BeB⁸⁺ at a bond length of 8, lowest δ state: from a local energy fitted at a few configurations to a proof

An electron moves around two fixed nuclei on the z axis: A, of charge 5, at z = −4, and B, of charge 4, at z = 4. The boron nucleus is A, not B. The electron's distances are a from A and b from B. E is the lowest level with angular momentum 2 about the z axis. In atomic units, without the constant Coulomb energy between A and B,
  H = −∇²/2 + V, with V = −5/a − 4/b.
A large variational calculation gives E ≈ −1.88181 (computed), and the continuum for this symmetry starts at 0. The task is to prove a lower bound without a basis set.

The configurations are |a − b| ≤ 8 ≤ a + b. Let c = (a² + b² − 64)/(2ab), the cosine of the angle between the directions to A and B. The lowest state is unique and has no nodes beyond those that its symmetry forces, so it is χ times a function of a and b, where χ = (x + iy)². As ∇²χ = 0, ∇²(χf) = χΔf, where Δf = ∇²f + 2∇χ·∇f/χ. Then
  |∇a|² = 1, |∇b|² = 1, ∇a·∇b = c, Δa = 6/a, Δb = 6/b.

The local energy of φ = χ exp(−S) is
  W = Hφ/φ = V + ΔS/2 − |∇S|²/2.
For any state ψ of this form, integration by parts gives ⟨ψ|H − W|ψ⟩ = ∫|∇ψ − ψ∇φ/φ|²/2 ≥ 0, so E ≥ inf W (Barta's inequality). Here S must be finite inside the region. It may have cusps, but no kink across a surface, which would add a delta function to W. It is easy to choose the coefficients that maximize the lowest W on a sample of configurations, but that proves nothing, since the optimum tends to push W down wherever it is not sampled. So minimize W numerically to find a counterexample, a simple configuration where W is lower, add it to the sample, and optimize again. The coefficients are rounded one at a time, optimizing the rest again. Rounding can lower W a little. The final bound is a round number just below inf W, and its gap to E comes from the printed numbers. Where W can diverge, the constraint is that its leading coefficient is not negative. Limits are for ε → 0⁺.

Take S = αa + βb + γ(a − b)² + δ(a − b)⁵, for which
  W = (3α − 5)/a + 6γ(a − b)/a + 15δ(a − b)⁴/a + (3β − 4)/b − 6γ(a − b)/b − 15δ(a − b)⁴/b + 2γ + 20δ(a − b)³ − 2γc − 20δc(a − b)³ − (α + 2γ(a − b) + 5δ(a − b)⁴)²/2 − (β − 2γ(a − b) − 5δ(a − b)⁴)²/2 − c(α + 2γ(a − b) + 5δ(a − b)⁴)(β − 2γ(a − b) − 5δ(a − b)⁴).
The last two terms of S were picked by scanning about 30 simple ones, with constants sized from the variational wave function. That scan already optimized S over all configurations, and proved E ≥ −1.911 with
  S = 1.21a + 0.54b − 0.041(a − b)² − 0.000009(a − b)⁵.
Here the coefficients are found again from a sample, and the known optimum's gap to E sets how finely to round, and when to stop.

Begin with a sample of typical configurations, drawn at random from the variational wave function and moved to the nearest points of a coarse grid:
  a = 2.25, b = 9.75 (on the side of A): W ≈ −2.632 + 1.333α + 0.3077β − 15.03γ + 14740δ − (0.7071α + 0.5822β − 1.874γ + 1976δ)² − (0.4013β + 6.019γ − 6349δ)²
  a = 2, b = 8 (on the side of A): W ≈ −3 + 1.5α + 0.375β − 11.75γ + 3510δ − (0.70711α + 0.088388β − 7.4246γ + 4009.3δ)² − (0.70156β + 8.4187γ − 4546.1δ)²
  a = 1.25, b = 8.75 (on the side of A): W ≈ −4.45714 + 2.4α + 0.342857β − 30.1486γ + 29555.4δ − (0.707107α + 0.456589β − 3.75777γ + 3963.27δ)² − (0.539932β + 8.09898γ − 8541.89δ)²
  a = 4, b = 10 (on the side of A): W ≈ −1.65 + 0.75α + 0.3β − 4.7γ + 1404δ − (0.70711α + 0.45962β − 2.9698γ + 1603.7δ)² − (0.53735β + 6.4483γ − 3482.1δ)²
  a = 3, b = 9 (on the side of A): W ≈ −2.1111 + α + 0.33333β − 6.963γ + 2080δ − (0.70711α + 0.34046β − 4.3998γ + 2375.9δ)² − (0.61975β + 7.437γ − 4016δ)²

Round 1. The best coefficients for the sample are about δ = 0.00081, γ = 2.2, β = −21.694 and α = 23.078, and the lowest W in it is then −1.398. That is above the computed E, so W must be lower somewhere else.
A counterexample is a = 8 + ε, b = ε (at B), where
  εW → 3β − 48γ − 61440δ − 4.
With these coefficients that is −220, so W → −∞. Add it to the sample.

Round 2. The best coefficients for the sample are about δ = −0.000031, γ = −0.036, β = 0.13 and α = 1.56, and the lowest W in it is then −1.884.
A counterexample is a = ε, b = 8 + ε (at A), where
  εW → 3α − 48γ + 61440δ − 5.
With these coefficients that is −0.50, so W → −∞. Add it to the sample.

Round 3. The best coefficients for the sample are about δ = −0.000012, γ = −0.039, β = 0.48 and α = 1.29, and the lowest W in it is then −1.903.
A counterexample is a = 7.8, b = 0.2 (between A and B, on the side of B), where
  W ≈ −20.641 + 0.38462α + 15β − 218.15γ − 226240δ − (0.70711α − 0.70711β + 21.496γ + 23591δ)².
With these coefficients that is −2.023. Add it to the sample.

Round 4. The best coefficients for the sample are about δ = −0.000012, γ = −0.0392, β = 0.4861 and α = 1.2853, and the lowest W in it is then −1.903.
A counterexample is a = 0.1, b = 8.1 (on the axis, on the side of A), where
  W = −α²/2 − αβ − β²/2 + 30α + 10β/27 − 12800γ/27 + 16384000δ/27 − 4090/81.
With these coefficients that is −2.022. Add it to the sample.

Round 5. The best coefficients for the sample are about δ = −0.000012, γ = −0.0393, β = 0.4844 and α = 1.288, and the lowest W in it is then −1.905.
A counterexample is a = 8.5, b = 1 (on the side of B), where
  W ≈ −4.588 + 0.3529α + 3β − 38.79γ − 38030δ − (0.7071α + 0.3847β + 4.835γ + 5100δ)² − (0.5933β − 8.899γ − 9386δ)².
With these coefficients that is −1.977. Add it to the sample.

Round 6. The best coefficients for the sample are about δ = −0.000012, γ = −0.0404, β = 0.5 and α = 1.27, and the lowest W in it is then −1.905.
A counterexample is a = 1, b = 9 (on the axis, on the side of A), where
  W = −α²/2 − αβ − β²/2 + 3α + β/3 − 128γ/3 + 163840δ/3 − 49/9.
With these coefficients that is −1.966. Add it to the sample.

Round 7. The best coefficients for the sample are about δ = −0.000011, γ = −0.041, β = 0.49 and α = 1.24, and the lowest W in it is then −1.909.
A counterexample is a = 0.5, b = 8.5 (on the axis, on the side of A), where
  W ≈ −10.47 + 6α + 0.3529β − 90.35γ + 115700δ − (0.7071α + 0.7071β)².
With these coefficients that is −1.922. Add it to the sample.

Round 8. The best coefficients for the sample are about δ = −0.000011, γ = −0.041, β = 0.49 and α = 1.243, and the lowest W in it is then −1.909.
A counterexample is a = 1.8, b = 7.3 (on the side of A), where
  W ≈ −3.326 + 1.667α + 0.411β − 11.24γ + 1472δ − (0.7071α − 0.201β − 9.989γ + 4155δ)² − (0.6779β + 7.457γ − 3102δ)².
With these coefficients that is −1.921. Add it to the sample.

Round 9. The best coefficients for the sample are about δ = −0.0000098, γ = −0.041, β = 0.52 and α = 1.221, and the lowest W in it is then −1.910.
No configuration is much lower now. With S = 1.221a + 0.52b − 0.041(a − b)² − 0.0000098(a − b)⁵, the inequality W ≥ −1.913, with its denominators cleared, was verified rigorously for all configurations by Bernstein subdivision. That proves E ≥ −1.913, which leaves a gap of 0.031 to the computed E. This bound is worse than the −1.911 that the scan had already proved. Without rounding, the lowest W in the sample could reach −1.909 (computed). So no coefficients can give more than about that, and the rest of the gap needs more terms.